Temple and Schur bounds for V₅ as a fan of 3 triangles

Sites 1, 4, 5 are V³⁺ (s = 1); sites 2, 3 are V⁴⁺ (s = 1/2). H = Σ J Sᵢ·Sⱼ over 7 bonds (model values, cm⁻¹):
J = 24 on 1–2
J = 20 on 2–3, 3–4, 3–5
J = 15 on 2–5
J = −12 on 1–5
J = −10 on 4–5
Bound E(S), the lowest energy of total spin S, and find the ground state's spin.

Bounds are rounded outwards (lower ones down, upper ones up), and the squared elements w and the terms of Schur's sum are rounded up. Errors and differences come from the printed numbers.

With S(…) summing spins, H is H₀ = −12 S(1,4)·S₅ + 15 S(1,4,5)·S₂ + 20 S(1,2,4,5)·S₃ plus V = 9 S₁·S₂ − 20 S₁·S₃ − 15 S₂·S₄ + 2 S₄·S₅. If S(1,4), S(1,4,5) and S(1,2,4,5) have spins a, b and c, H₀ has Kambe's levels ε = 6 a(a+1) − 13.5 b(b+1) − 2.5 c(c+1) + 10 S(S+1) − 1.125. Piece by piece,
  9 S₁·S₂ ≥ −9×(1/2)×(1 + 1) = −9
  −20 S₁·S₃ ≥ −20×1×(1/2) = −10
  −15 S₂·S₄ ≥ −15×(1/2)×1 = −7.5
  2 S₄·S₅ ≥ −2×1×(1 + 1) = −4
So V ≥ −9 − 10 − 7.5 − 4 = −30.5.

By Weyl, a sector's nth level is at least its nth ε − 30.5; ρ is this bound for n = 2. Its first Kambe state has ⟨H⟩ = η ≥ E, where each bond of V adds J × projection factors × the dot product of the groups it joins. V's squared elements w to other states follow from 6j symbols, and only nonzero ones are listed. Temple gives E ≥ η − Σw/(ρ − η) if η < ρ. The Schur complement gives E ≥ L if L < ρ and Σ w/(ε − 30.5 − L) ≤ η − L.

S = 2, 8 multiplets: (a, b, c) = (2, 3, 5/2) at ε = −89, (1, 2, 5/2) at −32, (1, 2, 3/2) at −19.5, (2, 2, 5/2) at −8, …
  η = −89 + 9×(1/3)×(−2) − 20×(8/21)×(−7/4) − 15×(1/3)×(−2) + 2×(1/2)×2 = −209/3, between −69.667 and −69.666, and ρ = −62.5.
  To (1, 2, 5/2) at −32: w = (5×9 + 20 + 5×15)²×7/600 < 228.7
  To (1, 2, 3/2) at −19.5: w = 20²×7/25 = 112
  To (2, 2, 5/2) at −8: w = (5×9 + 20 − 5×15)²×7/1800 < 0.3889
  To (2, 2, 3/2) at 4.5: w = 20²×7/75 < 37.34
  Temple: E ≥ −69.667 − 378.4289/7.166 ≥ −122.48, worse than Weyl's −119.5.
  Schur: L = −84.16 works, as 228.7/21.66 + 112/34.16 + 0.3889/45.66 + 37.34/58.16 ≤ 10.559 + 3.279 + 0.009 + 0.643 = 14.49 ≤ 14.493.

S = 1, 9 multiplets: (a, b, c) = (1, 2, 3/2) at ε = −59.5, (2, 2, 3/2) at −35.5, (0, 1, 3/2) at −17.5, (0, 1, 1/2) at −10, …
  η = −59.5 + 9×(1/4)×(−3/2) − 20×(3/10)×(−5/4) − 15×(1/4)×(−3/2) + 2×(1/2) = −48.75, and ρ = −66.
  To (2, 2, 3/2) at −35.5: w = (9 − 20 + 15 + 4×2)²×3/64 = 6.75
  To (0, 1, 3/2) at −17.5: w = (3×9 + 20 + 3×15)²×5/108 < 391.9
  To (0, 1, 1/2) at −10: w = 20²×10/27 < 148.2
  To (1, 1, 3/2) at −5.5: w = (3×9 + 20 − 3×15)²×5/576 < 0.03473
  To (1, 1, 1/2) at 2: w = 20²×5/72 < 27.78
  To (2, 1, 3/2) at 18.5: w = (3×9 + 20 + 3×15)²×1/1728 < 4.899
  To (2, 1, 1/2) at 26: w = 20²×1/216 < 1.852
  Temple fails, as η ≥ ρ.
  Schur: L = −71.84 works, as 6.75/5.84 + 391.9/23.84 + 148.2/31.34 + 0.03473/35.84 + 27.78/43.34 + 4.899/59.84 + 1.852/67.34 ≤ 1.156 + 16.439 + 4.729 + 0.001 + 0.641 + 0.082 + 0.028 = 23.076 ≤ 23.09.

S = 3, 4 multiplets: (a, b, c) = (2, 3, 7/2) at ε = −46.5, (2, 3, 5/2) at −29, (1, 2, 5/2) at 28, (2, 2, 5/2) at 52.
  η = −46.5 + 9×(1/3)×(3/2) − 20×(2/7)×(−9/4) − 15×(1/3)×(3/2) + 2×(1/2)×2 = −485/14, between −34.643 and −34.642, and ρ = −59.5.
  To (2, 3, 5/2) at −29: w = 20²×4/147 < 10.89
  To (1, 2, 5/2) at 28: w = 20²×2/7 < 114.3
  To (2, 2, 5/2) at 52: w = 20²×2/21 < 38.1
  Temple fails, as η ≥ ρ.
  Schur: L = −59.98 works, as 10.89/0.48 + 114.3/57.48 + 38.1/81.48 ≤ 22.688 + 1.989 + 0.468 = 25.145 ≤ 25.337.

S = 0, 4 multiplets: (a, b, c) = (0, 1, 1/2) at ε = −30, (1, 1, 1/2) at −18, (2, 1, 1/2) at 6, (1, 0, 1/2) at 9.
  η = −30 + 0 + 0 + 0 + 0 = −30, and ρ = −48.5.
  To (1, 1, 1/2) at −18: w = (9 − 20 + 15 + 2×2)²×1/3 < 21.34
  To (1, 0, 1/2) at 9: w = (9 + 20 + 15)²×1/6 < 322.7
  Temple fails, as η ≥ ρ.
  Schur: L = −50.71 works, as 21.34/2.21 + 322.7/29.21 ≤ 9.657 + 11.048 = 20.705 ≤ 20.71.

Diagonalization certifies −77.0414 ≤ E(2) ≤ −77.0413. Errors from that upper end, relative to η − E ≈ −69.666 + 77.0413 = 7.3753, with Schur and Ritz keeping the lowest Kambe states exactly:
  Weyl: ≥ −119.5 (576%)
  Temple: ≥ −122.48 (616%)
  1 state: ≥ −84.16 (96.5%), ≤ −69.666 (100%)
  2 states: ≥ −79.19 (29%), ≤ −74.34 (37%)
  3 states: ≥ −77.30 (3.5%), ≤ −76.45 (8.0%)
  5 states: ≥ −77.24 (2.7%), ≤ −76.63 (5.6%)
  7 states: ≥ −77.0423 (0.014%), ≤ −77.0364 (0.066%)
With the true second level, about −28.18, in place of ρ, Temple's formula would give −69.666 − 378.4289/41.486 ≈ −78.79, an error of 24%.

For other spins Weyl gives E(4) ≥ 3 from (2, 3, 7/2). So S = 2 is lowest, by between −71.84 + 77.0413 = 5.2013 and −48.75 + 77.0414 = 28.2914 cm⁻¹.